Raising a lower bound with cutting planes, one fixed square at a time: one empty orbital and two lone pairs of difluorocarbene with its C–F3 bond stretched to 1.50 Å

Difluorocarbene (CF₂, SMILES F[C]F, with its heavy atoms numbered from the left), with its C–F3 bond stretched from 1.30 to 1.50 Å. We keep 4 electrons in 3 localized RHF/6-31G* orbitals, and freeze the other 20. Filled in the mean field: 1 = p(F3), 2 = sp(C). Empty: 3 = p(C).

Let a_p and b_p remove an up and a down electron from orbital p, and E_pq = a_p†a_q + b_p†b_q. Then H = Σ h_pq E_pq + ½ Σ (pq|rs) (E_pq E_rs − δ_qr E_ps) is defined by these rounded integrals, with h_pq = h_qp and (pq|rs) = (qp|rs) = (rs|pq). Any others are set to zero. That can drop small repulsion integrals, apart from their mean field, which we add to h. With that and the rounding, this H is only a model of the active space. Energies are in millihartree.
h11 = −2099, h22 = −1891, h33 = −1593, h13 = 39
(11|11) = 848, (11|22) = 301, (11|33) = 354, (22|22) = 677, (22|33) = 555, (33|33) = 583
(12|12) = 4, (13|13) = 40, (23|23) = 94
(11|13) = −119, (22|13) = 48, (33|13) = 44
(12|23) = 17

E₀ is the lowest energy of this finite-basis H for N↑ = 2 up and N↓ = 2 down electrons. Write u_p = a_p†a_p and d_p = b_p†b_p for the occupations. ⟨H⟩ is linear in the moments, the expectation values of normal-ordered products, which make up the reduced density matrices (RDMs). As H is real, we can take the state to be real, so that a product and its adjoint have the same moment. We also average every state over exchanging up and down, so that ⟨d1⟩ = ⟨u1⟩ and so on. Minimizing ⟨H⟩ over all values of the moments that meet a chosen set of necessary conditions is a semidefinite program, and gives a lower bound (the variational 2-RDM method, or bootstrap).

The N-representability conditions that we impose are:
- Sum rules: ⟨(N↑ − 2)X⟩ = ⟨(N↓ − 2)X⟩ = 0, where X is 1, a_p†a_q or b_p†b_q.
- Box bounds: a product of occupations has a moment between 0 and 1, and any other moment is within ±0.5.
- ⟨A†A⟩ ≥ 0 for each single operator A that is a product of one or two creators or annihilators.
- The square O†O has ⟨O†O⟩ ≥ 0 for every real combination O of the operators in a chosen basis, so that their moment matrix ⟨A†B⟩ is positive semidefinite. It has a block for each way of changing N↑ and N↓, up to exchanging them: a†a (with b†b and 1), a†b, aa, ba, a†a†, a†b†, a and a†. Complete blocks give the P (pair), Q (hole pair) and G (particle–hole) conditions. With only two holes, Q alone would already be exact.

This H is small enough to diagonalize, so we do that first. To make a trial state, we take the main kets of the exact lowest state, and optimize and round their amplitudes. This trial state, which we don't normalize, gives an upper bound. In its kets, pq creates the singlet pair a_p†b_q† + a_q†b_p†, and pp creates a_p†b_p†.
ψ = 50|11 22⟩ − 7|11 33⟩ − |22 33⟩
Its energy is U ≈ −5273.393, and its correlation energy, counted from its first ket, is 14.4. The orbitals hold 2.00, 1.96 and 0.04 electrons. By the gap we mean U minus the lower bound, and by a gain or loss a rise or fall of the lower bound. We also solve with complete blocks beforehand, and use that bound and E₀ to judge our progress and decide when to stop.

We start with the operators that come nearest to annihilating ψ, those whose ⟨A†A⟩ in ψ is under 0.2 times its average over all states with this number and spin:
Block a†a: a1†a2, a1†a3, a2†a1, a2†a3, u3, b1†b2, b1†b3, b2†b1, b2†b3, d3
Block a†b: all but a3†b1 and a3†b2
Block aa: a3a1, a3a2
Block ba: b3a1, b3a2, b1a3, b2a3, b3a3
Block a†b†: all but a3†b3†
Block a: a3
Block a†: a1†, a2†
The bound is then −5395.0.

Instead of enlarging the basis, we now add cutting planes: single conditions ⟨O†O⟩ ≥ 0, in which O has up to 5 terms with fixed coefficients. The most violated cut on a few operators is the lowest eigenvector of their moment matrix at the minimizer. We also try 1 − θ times that matrix plus θ times the trial state's, which favours an O that nearly annihilates ψ. The eigenvectors are scaled and rounded to integers.

If the square averages to −v at the minimizer and to s in ψ, then moving the minimizer a fraction v/(v + s) of the way to ψ satisfies the cut. So its gain has the ceiling gap × v/(v + s). At each step we search all the operators, in the basis or not, for small sets that give a violated cut, and shortlist up to ten by cheap estimates that use ψ. We make their cuts for θ = 0, 0.5, 0.8 and 0.95, and discard any that the minimizer satisfies. We try the rest by solving again, and keep the best. Those that we show or work through are picked afterwards: the winner, and a random sample that favours cuts from the same set. Choices are made before rounding, and ties or very near ties are broken arbitrarily. Gains, losses and computed bounds follow from the rounded gaps, so a very small gain or loss shows as zero. Moments, matrix entries, weights and other diagnostics are each rounded from unrounded values, so they can disagree in the last digits, or show as zero when small. Numbers are computed in floating point unless they are called proved. Proved bounds are rounded outwards, and the windows between them come from the printed numbers, as do percentages. By the minimizer we mean the optimal moments, taken near their analytic centre if they aren't unique.

The dual solution is a certificate: it writes ⟨H⟩ as the bound plus nonnegative terms, such as weighted squares. A term's slack is its value in ψ, so the slacks add up to the gap and show where the bound, or ψ, falls short. In a tight certificate, an operator's square can therefore have a large weight only if the operator nearly annihilates ψ. A certificate's split into squares isn't unique, so squares that we quote in different places can come from different splits.

Step 1. The gap is 121.6. We try 28 cuts, and show 8.
The minimizer has ⟨a2†b2†b3a3⟩ = −0.5 (−0.14 in ψ; coefficient 188 in ⟨H⟩, counting every term with this moment). For A = b3a3 and B = b2a2,
⟨A†A⟩ = ⟨u3d3⟩ = 0
⟨A†B⟩ = ⟨a2†b2†b3a3⟩ = −0.5, ⟨B†B⟩ = ⟨u2d2⟩ = 1
In ψ, these entries are 0.0196; −0.137, 0.98.
θ | O | ⟨O†O⟩ | in ψ | ceiling | gain
0 | 2A + B | −1.0 | 0.51 | 81 | 47.0
0.5 | 3A + B | −2.0 | 0.33 | 104 | 62.7
0.8 | 4A + B | −3.0 | 0.20 | 114 | 70.5
0.95 | 6A + B | −5.0 | 0.04 | 121 | 78.3
0.8 | 7 a1†a3 − d2 + b3†b1 | −13 | 1.7 | 108 | 3.2
0.95 | 6 b2†b3 + a3†a2 | −5.0 | 0.03 | 121 | 43.3
0.95 | 18 b3a3 + 3 b2a2 + b1a1 | −62 | 0.7 | 120 | 107.9
0.95 | 5 a2†b2† + 3 a1†b1† + a3†b3† | −7.0 | 0.06 | 121 | 98.8
We keep the square of 18 b3a3 + 3 b2a2 + b1a1. To see why b3a3 and b2a2 go together, note that b3a3|11 33⟩ = b2a2|11 22⟩. These kets have amplitudes −7 and 50 in ψ, so they cancel in b3a3 + 0.14 b2a2. Its square averages to 0.00040 in ψ, against 0.020 for b3a3 alone.

Step 2. The gap is 13.68. We try 40 cuts, and show 9.
Slack in each block or other part of the certificate, leaving out any that rounds to zero: box bounds 10.7, single operators 0.7, a†a 0.3, a†b 0.2, aa 0.1, ba 0.1, cuts 1.2, a†b† 0.3, a† 0.1.
Terms with most slack, taking at most one from each block: 17(0.5 + ⟨a1†b1†b3a3⟩) has 8.3.
The minimizer has ⟨a1†a3⟩ = 0.5 (0.00 in ψ; coefficient 156 in ⟨H⟩) and ⟨a1†b1†b3a3⟩ = −0.5 (−0.02 in ψ; coefficient 80 in ⟨H⟩). For A = a1†b1, B = a1†b3 and C = a3†b1,
⟨A†A⟩ = ⟨u1⟩ − ⟨u1d1⟩ = 0
⟨A†B⟩ = ⟨a1†a3⟩ − ⟨d1a1†a3⟩ = 0, ⟨B†B⟩ = ⟨u3⟩ − ⟨u1d3⟩ = 0
⟨A†C⟩ = −⟨d1a1†a3⟩ = −0.5, ⟨B†C⟩ = −⟨a1†b1†b3a3⟩ = 0.5, ⟨C†C⟩ = ⟨u1⟩ − ⟨u1d3⟩ = 1
In ψ, these entries are 0; 0, 0.0004; 0, 0.02, 0.98.
θ | O | ⟨O†O⟩ | in ψ | ceiling | gain
0 | 3A − 3B + 2C | −8.0 | 3.7 | 9.4 | 2.67
0.5 | 2A − 2B + C | −3.0 | 0.90 | 10.5 | 3.00
0.8 | 4A − 4B + C | −7.0 | 0.83 | 12.2 | 3.50
0.95 | 13B − 9A − C | −21 | 0.5 | 13.4 | 6.00
0.95 | 18 a1†a3 + b3†b1 | −17 | 0.4 | 13.4 | 8.18
0.95 | 24 b1†b3 − u2 + a3†a1 | −47 | 1.2 | 13.3 | 3.76
0.8 | 7 a1†b3 − a3†b1 | −6.0 | 0.73 | 12.2 | 7.43
0.5 | 2 a1†b1† + 2 a1†b3† + 2 a3†b1† + a3†b3† | −5.0 | 0.90 | 11.6 | 2.50
0.95 | 13 a1†b1† + 9 a1†b3† + a3†b3† | −21 | 0.5 | 13.4 | 6.00
We keep the square of 18 a1†a3 + b3†b1. Since a1†a3 puts an electron into the nearly full p(F3), it nearly annihilates ψ, and its square averages to only 0.0004 there.

Step 3. The gap is 5.50. We try 36 cuts, and show 9.
Slack by part: box bounds 2.1, single operators 0.9, a†a 0.1, cuts 1.4, a†b 0.4, a†b† 0.6.
The minimizer has ⟨a1†a3⟩ = 0.5 (0.00 in ψ; coefficient 156 in ⟨H⟩) and ⟨d1a1†a3⟩ = 0.5 (0.00 in ψ; coefficient −476 in ⟨H⟩). For A = a1†a3, B = b1†b3 and C = u1,
⟨A†A⟩ = ⟨u3⟩ − ⟨u1u3⟩ = 0
⟨A†B⟩ = ⟨a1†b3†b1a3⟩ = 0, ⟨B†B⟩ = ⟨u3⟩ − ⟨u1u3⟩ = 0
⟨A†C⟩ = ⟨a1†a3⟩ = 0.5, ⟨B†C⟩ = ⟨d1a1†a3⟩ = 0.5, ⟨C†C⟩ = ⟨u1⟩ = 1
In ψ, these entries are 0.0004; 0, 0.0004; 0, 0, 1.00.
θ | O | ⟨O†O⟩ | in ψ | ceiling | gain
0 | 3A + 3B − 2C | −8.0 | 4.0 | 3.7 | 1.34
0.5 | 2A + 2B − C | −3.0 | 1.0 | 4.1 | 1.50
0.8 | 4A + 4B − C | −7.0 | 1.0 | 4.8 | 1.75
0.95 | 14A + 14B − C | −27 | 1.2 | 5.3 | 1.93
0 | 3 a1†a3 + 3 b1†b3 − 2 d2 | −8.0 | 3.9 | 3.7 | 1.34
0.8 | 8 a1†a3 − d2 | −7.0 | 1.0 | 4.8 | 1.75
0 | 2 b1†b3 − u2 | −1.0 | 1.0 | 2.75 | 1.00
0 | 2 a1†b2 + a3†b2 | −1.0 | 1.0 | 2.75 | 1.00
0.95 | 27 b2a3 − b2a1 | −26 | 1.3 | 5.2 | 1.57
We keep the square of 14 a1†a3 + 14 b1†b3 − u1. Since b1†b3 puts an electron into the nearly full p(F3), it nearly annihilates ψ, and its square averages to only 0.0004 there.

Step 4. The gap is 3.57. We try 15 cuts, and show 7.
Terms with most slack: the square of b3a3 + 0.17 b2a2 + 0.06 b1a1 with weight 564 has 1.2; the square of a1†b1† + 0.47 a2†b2† − 0.1 a1†b3† − 0.1 a3†b1† with weight 101 has 0.7; the square of a2†b2† with weight 25 has 0.5.
The minimizer has ⟨u2⟩ = 1 (0.981 in ψ). For A = a2†b2† and B = a3†b3†,
⟨A†A⟩ = 1 − 2⟨u2⟩ + ⟨u2d2⟩ = 0
⟨A†B⟩ = ⟨a2†b2†b3a3⟩ = −0.0833, ⟨B†B⟩ = 1 − 2⟨u3⟩ + ⟨u3d3⟩ = 1
In ψ, these entries are 0.01922; −0.13725, 0.98.
θ | O | ⟨O†O⟩ | in ψ | ceiling | gain
0 | 10A + B | −0.67 | 0.16 | 2.88 | 1.51
0.5 | 8A + B | −0.33 | 0.014 | 3.4 | 1.87
0.95 | 22A + 3B | −2.0 | 0.01 | 3.6 | 2.00
0.5 | 38 a1†a3 + 38 b1†b3 − u2 + a3†a1 + b3†b1 | −4.0 | 1.1 | 2.80 | 0.11
0.95 | 22 a2†a3 + 3 b3†b2 | −2.0 | 0.01 | 3.6 | 0.33
0 | 10 b2†b3 + a3†a2 | −0.67 | 0.16 | 2.88 | 0.25
0.95 | 22 a2†b3 − 3 a3†b2 | −2.0 | 0.01 | 3.6 | 0.35
We keep the square of 22 a2†b2† + 3 a3†b3†. Note that a2†b2†|11 33⟩ = a3†b3†|11 22⟩. These kets have amplitudes −7 and 50 in ψ, so they cancel in a2†b2† + 0.14 a3†b3†. Its square averages to 0 in ψ, against 0.019 for a2†b2† alone.

Step 5. The gap is 1.567. We try 23 cuts, and show 8.
Slack by part: a†a 0.07, cuts 1.12, a†b 0.08, a†b† 0.30.
Terms with most slack: the square of a1†a3 + 0.06 b3†b1 with weight 552 has 0.68; the square of b3a3 + 0.17 b2a2 + 0.06 b1a1 with weight 168 has 0.35; the square of a1†b1† − 0.12 a1†b3† − 0.12 a3†b1† + 0.03 a2†b2† with weight 552 has 0.30.
The minimizer has ⟨a1†b1†b3a3⟩ = −0.032 (−0.020 in ψ; coefficient 80 in ⟨H⟩). For A = a1†b1† and B = a3†b3†,
⟨A†A⟩ = 1 − 2⟨u1⟩ + ⟨u1d1⟩ = 0.00008
⟨A†B⟩ = ⟨a1†b1†b3a3⟩ = −0.0322, ⟨B†B⟩ = 1 − 2⟨u3⟩ + ⟨u3d3⟩ = 0.98
In ψ, these entries are 0.000392; −0.0196, 0.98.
θ | O | ⟨O†O⟩ | in ψ | ceiling | gain
0 | 25A + B | −0.58 | 0.25 | 1.10 | 0.561
0.5 | 32A + B | −1.0 | 0.13 | 1.39 | 0.819
0.8 | 39A + B | −1.4 | 0.05 | 1.51 | 0.934
0.95 | 40A + B | −1.5 | 0.04 | 1.53 | 0.919
0.8 | 7 b2†b3 + 6 a1†a2 + a3†a2 | −0.55 | 0.015 | 1.53 | 0.156
0.95 | 7 a2†a3 + 4 b1†b2 + b3†b2 | −0.37 | 0.007 | 1.54 | 0.158
0.5 | 6 a1†b2 − 6 a2†b3 + a3†b2 | −0.49 | 0.039 | 1.45 | 0.145
0.5 | 5 a2†b2† + 3 a1†b1† + 3 a1†b3† + 3 a3†b1† + a3†b3† | −0.62 | 0.056 | 1.44 | 0.184
We keep the square of 39 a1†b1† + a3†b3†. Note that a1†b1†|22 33⟩ = a3†b3†|11 22⟩. These kets have amplitudes −1 and 50 in ψ, so they cancel in a1†b1† + 0.02 a3†b3†. Its square averages to 0 in ψ, against 0.00039 for a1†b1† alone.

Step 6. The gap is 0.633. We try 21 cuts, and show 5.
Terms with most slack: the square of b3a3 + 0.17 b2a2 + 0.06 b1a1 with weight 166 has 0.34; the square of a1†a3 + b1†b3 − 0.07 u1 with weight 14 has 0.08.
The minimizer has ⟨a1†b1†b2a2⟩ = −0.005 (0.003 in ψ; coefficient 8 in ⟨H⟩) and ⟨a2†b2†b3a3⟩ = −0.159 (−0.137 in ψ; coefficient 188 in ⟨H⟩). For A = a1†b1†, B = a2†b2† and C = a3†b3†,
⟨A†A⟩ = 1 − 2⟨u1⟩ + ⟨u1d1⟩ = 0.0008
⟨A†B⟩ = ⟨a1†b1†b2a2⟩ = −0.0045, ⟨B†B⟩ = 1 − 2⟨u2⟩ + ⟨u2d2⟩ = 0.0253
⟨A†C⟩ = ⟨a1†b1†b3a3⟩ = −0.028, ⟨B†C⟩ = ⟨a2†b2†b3a3⟩ = −0.159, ⟨C†C⟩ = 1 − 2⟨u3⟩ + ⟨u3d3⟩ = 0.97
In ψ, these entries are 0.0004; 0.00275, 0.01922; −0.0196, −0.1373, 0.98.
θ | O | ⟨O†O⟩ | in ψ | ceiling | gain
0 | 5A + 5B + C | −0.47 | 0.039 | 0.58 | 0.361
0.5 | 6A + 6B + C | −0.66 | 0.002 | 0.63 | 0.330
0.95 | 7 b2†b3 + 4 a1†a2 + a3†a2 | −0.36 | 0.007 | 0.62 | 0.157
0 | 5 a1†b2 − 5 a2†b3 + a3†b2 | −0.36 | 0.10 | 0.50 | 0.135
0.95 | 13 a2†b2† + 9 a1†b1† + 6 a1†b3† + 6 a3†b1† + 2 a3†b3† | −4.1 | 0 | 0.63 | 0.228
We keep the square of 5 a1†b1† + 5 a2†b2† + a3†b3†.

Step 7. The gap is 0.272. We try 27 cuts, and show 7.
Terms with most slack: the square of a1†b1† + a2†b2† + 0.2 a3†b3† with weight 99 has 0.15; the square of a1†a3 + b1†b3 − 0.07 u1 with weight 14 has 0.08.
The minimizer has ⟨a2†b2†b3a3⟩ = −0.152 (−0.137 in ψ; coefficient 188 in ⟨H⟩) and ⟨u2d2⟩ = 0.977 (0.981 in ψ). For A = a2†b2† and B = a3†b3†,
⟨A†A⟩ = 1 − 2⟨u2⟩ + ⟨u2d2⟩ = 0.02321
⟨A†B⟩ = ⟨a2†b2†b3a3⟩ = −0.15167, ⟨B†B⟩ = 1 − 2⟨u3⟩ + ⟨u3d3⟩ = 0.9763
In ψ, these entries are 0.019216; −0.137255, 0.9804.
θ | O | ⟨O†O⟩ | in ψ | ceiling | gain
0 | 13A + 2B | −0.059 | 0.032 | 0.176 | 0.071
0.5 | 20A + 3B | −0.13 | 0.039 | 0.209 | 0.084
0.8 | 7A + B | −0.010 | 0.0004 | 0.262 | 0.110
0.8 | 7 a2†b3 − 5 a1†b2 − a3†b2 | −0.19 | 0.010 | 0.258 | 0.070
0.5 | 20 a2†b3 − 3 a3†b2 | −0.13 | 0.039 | 0.209 | 0.084
0.8 | 7 a2†b2† + 5 a1†b3† + 5 a3†b1† + a3†b3† | −0.39 | <0.001 | 0.272 | 0.073
0.8 | 7 a1†b3† + 7 a2†b2† + a3†b3† | −0.28 | <0.001 | 0.272 | 0.074
We keep the square of 7 a2†b2† + a3†b3†.

Step 8. The gap is 0.162. We try 15 cuts, and show 8.
Slack by part: cuts 0.158, a†b† 0.004.
The minimizer has ⟨d2a1†a3⟩ = 0.018 (0.000 in ψ; coefficient 192 in ⟨H⟩). For A = a1†b2, B = a2†b3 and C = a3†b2,
⟨A†A⟩ = ⟨u2⟩ − ⟨u1d2⟩ = 0.0000
⟨A†B⟩ = −⟨a1†b3†b2a2⟩ = 0.0004, ⟨B†B⟩ = ⟨u3⟩ − ⟨u2d3⟩ = 0.0191
⟨A†C⟩ = −⟨d2a1†a3⟩ = −0.018, ⟨B†C⟩ = −⟨a2†b2†b3a3⟩ = 0.1369, ⟨C†C⟩ = ⟨u2⟩ − ⟨u2d3⟩ = 0.98
In ψ, these entries are 0.00039; 0, 0.019216; 0, 0.13725, 0.9804.
θ | O | ⟨O†O⟩ | in ψ | ceiling | gain
0 | 6A − 6B + C | −0.22 | 0.039 | 0.138 | 0.061
0.5 | 7A − 7B + C | −0.29 | 0.020 | 0.152 | 0.063
0.8 | 7B − 5A − C | −0.21 | 0.010 | 0.155 | 0.068
0.95 | 7B − 2A − C | −0.084 | 0.0020 | 0.158 | 0.075
0.8 | 7 a2†a3 + 5 b1†b2 + b3†b2 | −0.21 | 0.010 | 0.155 | 0.068
0.8 | 7 a2†b2† + 5 a1†b3† + 5 a3†b1† + a3†b3† | −0.42 | <0.001 | 0.162 | 0.079
0 | 6 a1†b3† + 6 a2†b2† + a3†b3† | −0.22 | 0.025 | 0.145 | 0.070
0.8 | 7 a2†b2† + 7 a3†b1† + a3†b3† | −0.29 | <0.001 | 0.162 | 0.079
We keep the square of 7 a2†b2† + 5 a1†b3† + 5 a3†b1† + a3†b3†.

With 8 cuts, the bound is −5273.476 and the gap is 0.083. We stop here, because the gap meets our target of 0.140. We did try 4 more cuts, which would have gained up to 0.007, but we leave them out. These are the cuts' weights in the final certificate, and what each is now worth:
step | gain when added | weight now | loss if removed now
1 | 107.9 | 0 | 0.000
2 | 8.18 | 0 | 0.000
3 | 1.93 | 0 | 0.000
4 | 2.00 | 0.11 | 0.046
5 | 0.934 | 1.0 | 0.701
6 | 0.361 | 0.43 | 0.271
7 | 0.110 | 12 | 0.116
8 | 0.079 | 0.20 | 0.079
Putting the cuts' terms into the basis instead (5 more operators), so that the solver can choose the coefficients, leaves a gap of 0.069.

For comparison, we can always take the most violated cut that we find, with θ = 0. That gives these cuts and gaps: 2 a1†a3 + 2 b1†b3 − 2 d2 + a3†a1 + b3†b1 → 119.9; 3 b3a3 + b1a1 + b2a2 → 67.5; 2 a2†b2† + a1†b3† + a3†b1† + a3†b3† → 65.3; 2 b2†b3 − a1†a2 + a3†a2 → 39.3; 4 a2†a3 + b3†b2 → 26.27; 3 a1†b1† + 2 a1†b3† + 2 a2†b2† + 2 a3†b1† + a3†b3† → 25.40; 6 b3a3 + b1a1 + b2a2 → 12.57; 7 a2†a3 + b3†b2 → 8.69. After as many cuts, the search above had 0.083.

Completing every block, which gives all of P, Q and G, would leave a gap of 0.069. Adding the T1 and T2 conditions as well, ⟨O†O + OO†⟩ ≥ 0 for every cubic O, would leave 0.069.

For a proof in whole numbers, we take the conditions that we chose, and leave out operators or split blocks wherever that loses little. We then search for whole numbers near their sum-of-squares certificate for 100⟨H⟩, by lattice reduction and simulated annealing, having found nothing good enough for 40⟨H⟩. Each Gram matrix Z below is given by its lower triangle. It is positive semidefinite, since in Gaussian elimination every pivot is positive, and so Σ Z_AB ⟨A†B⟩ ≥ 0.

a3†b1†: 43829
a1†b3†: 3500 43810
a1†b1†: −16209 −16191 13604
a2†b2†: 1051 949 −1075 129
Pivots: 43829, 43531, 2512, 26

a2†b1†: 66388
a1†b2†: 400 66363
a2†b3†: 477 1704 25969
a3†b2†: 1696 523 9400 25952
Pivots: 66388, 66361, 25922, 22514

Single squares, with |O|² = O†O: 11|22 a2†b2† + 3 a3†b3†|² + 95|39 a1†b1† + a3†b3†|² + 20|7 a2†b2† + 5 a1†b3† + 5 a3†b1† + a3†b3†|² + 59|5 a1†b1† + 5 a2†b2† + a3†b3†|² + 1177|7 a2†b2† + a3†b3†|²
Sum rules: (N↑ − 2)(−13640 + 15000 u1 + 12400 a1†a3 + 44400 u2 + 47800 u3 − 74689 d1 + 17200 b1†b3 + 2138 d2 + 56850 d3)
Subtract the averages of all these from 100⟨H⟩. For example, these coefficients of 100⟨H⟩ split as follows:
⟨a1†a3⟩: 15600 = −400 (single squares) + 62800 (a†b†) − 46800 (sum rules)
⟨d1a1†a3⟩: −47600 = −64800 (a†b†) + 17200 (sum rules)
⟨a1†b2†b1a2⟩: 800 = 800 (a†b†)
⟨a1†b1†b2a2⟩: 800 = 2950 (single squares) − 2150 (a†b†)
⟨a1†b1†b3a3⟩: 8000 = 8000 (single squares)
⟨a2†b2†b3a3⟩: 18800 = 18800 (single squares)
The remainder is −527196 − 50⟨u2⟩ − 85⟨u1d1⟩ − 19⟨u2d2⟩ + 91⟨u2d3⟩, which by the box bounds is at least −527350.
So E₀ ≥ −527350/100. The computed bound was −5273.476, so this shorter proof gives up 0.024.

With the trial state, we have proved −5273.500 ≤ E₀ ≤ −5273.393, a window of 0.107, or 0.74% of ψ's correlation energy. Our earlier diagonalization gave E₀ ≈ −5273.462, so the lower bound is off by 0.038 and the upper by 0.069.